At which order in the interaction does each density-matrix bound fail? The nitrosonium ion (NO⁺), (10e, 8o)

The bond length is set to 1.06 Å. H is the Coulomb Hamiltonian of 10 electrons in the 8 active orbitals of a ¹A₁ CASSCF/def2-SVP solution, with 2 inner orbitals (2 a₁) kept full. The orbitals listed are the canonical Hartree–Fock orbitals of this H. This finite model is defined by its integrals in double precision, and its lower bounds say nothing about the continuum.

Orbitals (C2v labels; main atomic weights):
1 (a₁): σ; O 2s 47%, N 2s 24%
2 (a₁): σ on O; O 2p 48%, O 2s 33%
3 (b₁), 4 (b₂): π; O 2p 63%, N 2p 35%
5 (a₁): σ on N; N 2p 44%, N 2s 40%
6 (b₁), 7 (b₂): π*; N 2p 62%, O 2p 34%
8 (a₁): σ*; N 2p 33%, O 2p 24%, N 2s 18%

The determinant Φ with occupations |22222000⟩ lies at −128.7984 hartree. E is H's lowest singlet eigenvalue, in millihartree (mEh) from there, and −E will be called the correlation energy. Now let F be Φ's Fock operator and H(λ) = F + λ(H − F), with integrals again in double precision. E(λ) is its lowest singlet eigenvalue minus ⟨Φ|H(λ)|Φ⟩. How do the lower bounds on E(λ)/λ² depend on λ?

Energy bounds are rounded outwards (lower ones down, upper ones up). The gaps and percentages that follow come from the printed numbers.

⟨H⟩ is linear in the one- and two-electron density matrices (the moments), so its minimum under conditions that every state obeys is a lower bound, here certified in interval arithmetic. The minimizing moments are called the optimum. With annihilators a, occupations n = a†a and their total N, ⟨B†B⟩ ≥ 0 for any linear combination B of monomials aa (D), a†a† (Q) or a†a (G). For aaa (T1) or a†aa (T2), the three-electron terms cancel in ⟨B†B + BB†⟩ ≥ 0. The moments are spin-invariant, and obey the sum rules ⟨X(N − 10)⟩ = ⟨XS_z⟩ = 0 for X = 1 or a†a.

The orbital energies are −2163, −1345, −1154, −1154, −1147, −165, −165, 758 mEh. As λ → 0, E/λ² tends to the MP2 energy. In it, moving electrons i,j → a,b gives −c(x² + y² − xy)/Δ, with the repulsion integrals x = (i,a|j,b) and y = (i,b|j,a), the rise Δ in orbital energies, and c = 1, 2 or 4 orderings of the indices. The largest terms are:
3,4 → 6,7: (3,6|4,7) = 171 and (3,7|4,6) = 20, so −4×(171² + 20² − 171×20)/1978 = −53.0
3,3 → 6,6: (3,6|3,6) = 210, so −210²/1978 = −22.3
4,4 → 7,7: (4,7|4,7) = 210, so −210²/1978 = −22.3
3,5 → 6,8: (3,6|5,8) = −94 and (3,8|5,6) = 5, so −4×(94² + 5² + 94×5)/2894 = −12.9
4,5 → 7,8: (4,7|5,8) = −94 and (4,8|5,7) = 5, so −4×(94² + 5² + 94×5)/2894 = −12.9
1,3 → 6,8: (1,6|3,8) = −38 and (1,8|3,6) = −126, so −4×(38² + 126² − 38×126)/3910 = −12.8
1,4 → 7,8: (1,7|4,8) = −38 and (1,8|4,7) = −126, so −4×(38² + 126² − 38×126)/3910 = −12.8
From unrounded integrals, all terms add up to −181.29 (uncertified).

Bounds on E/λ², from above by the numerically exact full-CI state Ψ, with each gap as a share of that correlation energy. Pauli caps each spin orbital at one electron, and – was not solved. At λ = 2, the lowest state is no longer one that resembles Φ.
λ | weight of Φ | upper | D+Pauli | DQ | DG | DQG | DQG+T1 | DQG+T1+T2
1/32 | 0.99993 | −180.865 | −125114 (69075%) | −786 (335%) | −202.5 (12%) | −183.60 (1.5%) | −182.627 (0.97%) | –
1/16 | 0.99971 | −180.464 | −63621 (35154%) | −793 (339%) | −202.4 (12%) | −183.26 (1.5%) | −182.274 (1.0%) | –
1/8 | 0.9988 | −179.7245 | −32953 (18235%) | −807 (349%) | −202.4 (13%) | −182.70 (1.7%) | −181.671 (1.1%) | −179.7297 (0.0029%)
1/4 | 0.9954 | −178.4879 | −17787 (9865%) | −836 (368%) | −203.0 (14%) | −182.03 (2.0%) | −180.86 (1.3%) | −178.5219 (0.019%)
1/2 | 0.9819 | −176.995 | −10701 (5946%) | −898 (407%) | −206.7 (17%) | −182.36 (3.0%) | −180.72 (2.1%) | −177.206 (0.12%)
1 | 0.923 | −178.601 | −7079 (3864%) | −1016 (469%) | −225.7 (26%) | −190.39 (6.6%) | −186.92 (4.7%) | −179.796 (0.67%)
2 | 0.000 | −241.14 | −4406 (1727%) | −1208 (401%) | −384.6 (59%) | −278.9 (16%) | −273.0 (13%) | −253.91 (5.3%)
−1/2 | 0.9790 | −191.264 | −16126 (8331%) | −691 (261%) | −212.6 (11%) | −196.39 (2.7%) | −195.17 (2.0%) | −191.521 (0.13%)
−1 | 0.892 | −210.553 | −9183 (4261%) | −634 (201%) | −246.0 (17%) | −225.25 (7.0%) | −223.46 (6.1%) | −212.487 (0.92%)
seconds at λ = 1 | – | – | 0.06 | 0.07 | 0.1 | 0.2 | 0.4 | 2.5

If a gap in E goes as λᵖ, then doubling λ multiplies the gap in E/λ² by 2ᵖ⁻².
conditions | λ | p
D+Pauli | 1/32 to 1/16 | 2 + log₂(63440.536/124933.135) = 1.0
DQ | 1/32 to 1/16 | 2 + log₂(612.536/605.135) = 2.0
DG | 1/32 to 1/16 | 2 + log₂(21.936/21.635) = 2.0
DQG | 1/32 to 1/16 | 2 + log₂(2.796/2.735) = 2.0
DQG+T1 | 1/32 to 1/16 | 2 + log₂(1.810/1.762) = 2.0
DQG+T1+T2 | 1/8 to 1/4 | 2 + log₂(0.0340/0.0052) = 4.7
To judge by these couplings: D+Pauli fails already at first order; DQ, DG, DQG and DQG+T1 get the second-order (MP2) term wrong; DQG+T1+T2 has an error that falls much faster than λ².

An eigenvalue is the least value of a condition's mean square over B with coefficients of norm 1. These are uncertified, like the moments below (– if above −10⁻⁵).
λ | 1/8 | 1/4 | 1/2 | 1 | 2 | −1/2 | −1
G at the DQ optimum | −0.034 | −0.13 | −0.47 | −1.2 | −1.8 | −0.30 | −0.68
T1 at the DQG optimum | −0.00003 | −0.00015 | −0.00082 | −0.0050 | −0.057 | −0.00035 | −0.0016
T2 at the DQG optimum | −0.00006 | −0.00025 | −0.0014 | −0.0087 | −0.12 | −0.00060 | −0.0064

At λ = 1/4, the DQ optimum violates G, for example on orbitals 3, 4 [π] and 6, 7 [π*]. Take B₁ = a†₆↑a₃↑, B₂ = a†₇↓a₄↓ and B₃ = a†₄↑a₇↑.
rounded mean of | Ψ | DQ
B₁†B₁ = n₃↑(1−n₆↑) = n₃↑ − n₃↑n₆↑ | 0.998 | 0.993
B₂†B₂ = n₄↓(1−n₇↓) = n₄↓ − n₄↓n₇↓ | 0.998 | 0.993
B₃†B₃ = (1−n₄↑)n₇↑ = n₇↑ − n₄↑n₇↑ | 0.002 | 0.006
B₁†B₂ = a†₃↑a₆↑a†₇↓a₄↓ = −a†₃↑a†₇↓a₆↑a₄↓ | 0.001 | 0.000
B₁†B₃ = a†₃↑a₆↑a†₄↑a₇↑ = a†₃↑a†₄↑a₇↑a₆↑ | −0.018 | −0.080
B₂†B₃ = a†₄↓a₇↓a†₄↑a₇↑ = a†₄↑a†₄↓a₇↓a₇↑ | −0.027 | −0.083
For B = B₁ + B₂ + 9B₃, the last column gives ⟨B†B⟩ = 0.993 + 0.993 + 81×0.006 + 2×0.000 − 18×0.080 − 18×0.083 = −0.462, against 1.350 in Ψ.

At λ = 1/4, the DQG optimum violates T1, for example on orbitals 1 [σ], 2 [σ on O], 3 [π], 5 [σ on N] and 8 [σ*]. Take B₁ = a₈↑a₃↑a₂↑, B₂ = a₈↑a₅↑a₃↑ and B₃ = a₈↑a₃↑a₁↑ (braces are anticommutators).
rounded mean of | Ψ | DQG
{B₁†, B₁} = n₂↑n₃↑n₈↑ + (1−n₂↑)(1−n₃↑)(1−n₈↑) = 1 − n₂↑ − n₃↑ − n₈↑ + n₂↑n₃↑ + n₂↑n₈↑ + n₃↑n₈↑ | 0.000473 | 0.000482
{B₂†, B₂} = n₃↑n₅↑n₈↑ + (1−n₃↑)(1−n₅↑)(1−n₈↑) | 0.000330 | 0.000332
{B₃†, B₃} = n₁↑n₃↑n₈↑ + (1−n₁↑)(1−n₃↑)(1−n₈↑) | 0.000355 | 0.000328
{B₁†, B₂} = −[n₃↑n₈↑ − (1−n₃↑)(1−n₈↑)]a†₂↑a₅↑ = (1 − n₃↑ − n₈↑)a†₂↑a₅↑ | −0.000146 | −0.000191
{B₁†, B₃} = [n₃↑n₈↑ − (1−n₃↑)(1−n₈↑)]a†₂↑a₁↑ = −(1 − n₃↑ − n₈↑)a†₂↑a₁↑ | 0.000138 | 0.000148
{B₂†, B₃} = −[n₃↑n₈↑ − (1−n₃↑)(1−n₈↑)]a†₅↑a₁↑ = (1 − n₃↑ − n₈↑)a†₅↑a₁↑ | 0.000220 | 0.000251
For B = B₁ + 2B₂ − 2B₃, the last column gives ⟨B†B + BB†⟩ = 0.000482 + 4×0.000332 + 4×0.000328 − 4×0.000191 − 4×0.000148 − 8×0.000251 = −0.000242, against 0.000317 in Ψ.

At λ = 1/4, the DQG optimum violates T2, for example on orbitals 3, 4 [π] and 6, 7 [π*]. Take B₁ = a†₄↓a₇↑a₃↑, B₂ = a†₇↓a₇↑a₆↑ and B₃ = a†₃↓a₇↑a₄↑.
rounded mean of | Ψ | DQG
{B₁†, B₁} = n₃↑(1−n₄↓)n₇↑ + (1−n₃↑)n₄↓(1−n₇↑) = n₄↓ − n₃↑n₄↓ + n₃↑n₇↑ − n₄↓n₇↑ | 0.001737 | 0.001737
{B₂†, B₂} = n₆↑n₇↑(1−n₇↓) + (1−n₆↑)(1−n₇↑)n₇↓ | 0.000920 | 0.000929
{B₃†, B₃} = (1−n₃↓)n₄↑n₇↑ + n₃↓(1−n₄↑)(1−n₇↑) | 0.000030 | 0.000057
{B₁†, B₂} = [n₇↑ + (1−n₇↑)]a†₃↑a†₇↓a₆↑a₄↓ = a†₃↑a†₇↓a₆↑a₄↓ | −0.001225 | −0.001255
{B₁†, B₃} = −[n₇↑ + (1−n₇↑)]a†₃↑a†₃↓a₄↓a₄↑ = −a†₃↑a†₃↓a₄↓a₄↑ | −0.000153 | −0.000155
{B₂†, B₃} = [n₇↑ + (1−n₇↑)]a†₃↓a†₆↑a₇↓a₄↑ = a†₃↓a†₆↑a₇↓a₄↑ | 0.000097 | 0.000166
For B = 2B₁ + 3B₂ − 3B₃, the last column gives ⟨B†B + BB†⟩ = 4×0.001737 + 9×0.000929 + 9×0.000057 − 12×0.001255 + 12×0.000155 − 18×0.000166 = −0.000366, against 0.000888 in Ψ.

At λ = 2, the DQ optimum violates G, for example on orbitals 3 [π] and 6 [π*]. Take B₁ = a†₆↑a₃↓ and B₂ = a†₃↑a₆↓.
rounded mean of | Ψ | DQ
B₁†B₁ = n₃↓(1−n₆↑) = n₃↓ − n₃↓n₆↑ | 0.558 | 0.042
B₂†B₂ = (1−n₃↑)n₆↓ = n₆↓ − n₃↑n₆↓ | 0.329 | 0.011
B₁†B₂ = a†₃↓a₆↑a†₃↑a₆↓ = −a†₃↑a†₃↓a₆↓a₆↑ | 0.334 | 0.603
In the last column the cross term's size exceeds the Cauchy–Schwarz limit √(0.042×0.011) = 0.021. For B = B₁ − B₂, ⟨B†B⟩ = 0.042 + 0.011 − 2×0.603 = −1.153, against 0.219 in Ψ.

At λ = −1, the DG optimum violates Q, for example on orbitals 2 [σ on O] and 5 [σ on N]. For B = a†₂↑a†₅↓, B†B = (1−n₂↑)(1−n₅↓) = 1 − n₂↑ − n₅↓ + n₂↑n₅↓ has the rounded mean 0.000 in Ψ, but −0.008 in that optimum.

The DQ gap is 18 times the DG gap with repulsion (λ = 1), and 12 times it with attraction (λ = −1).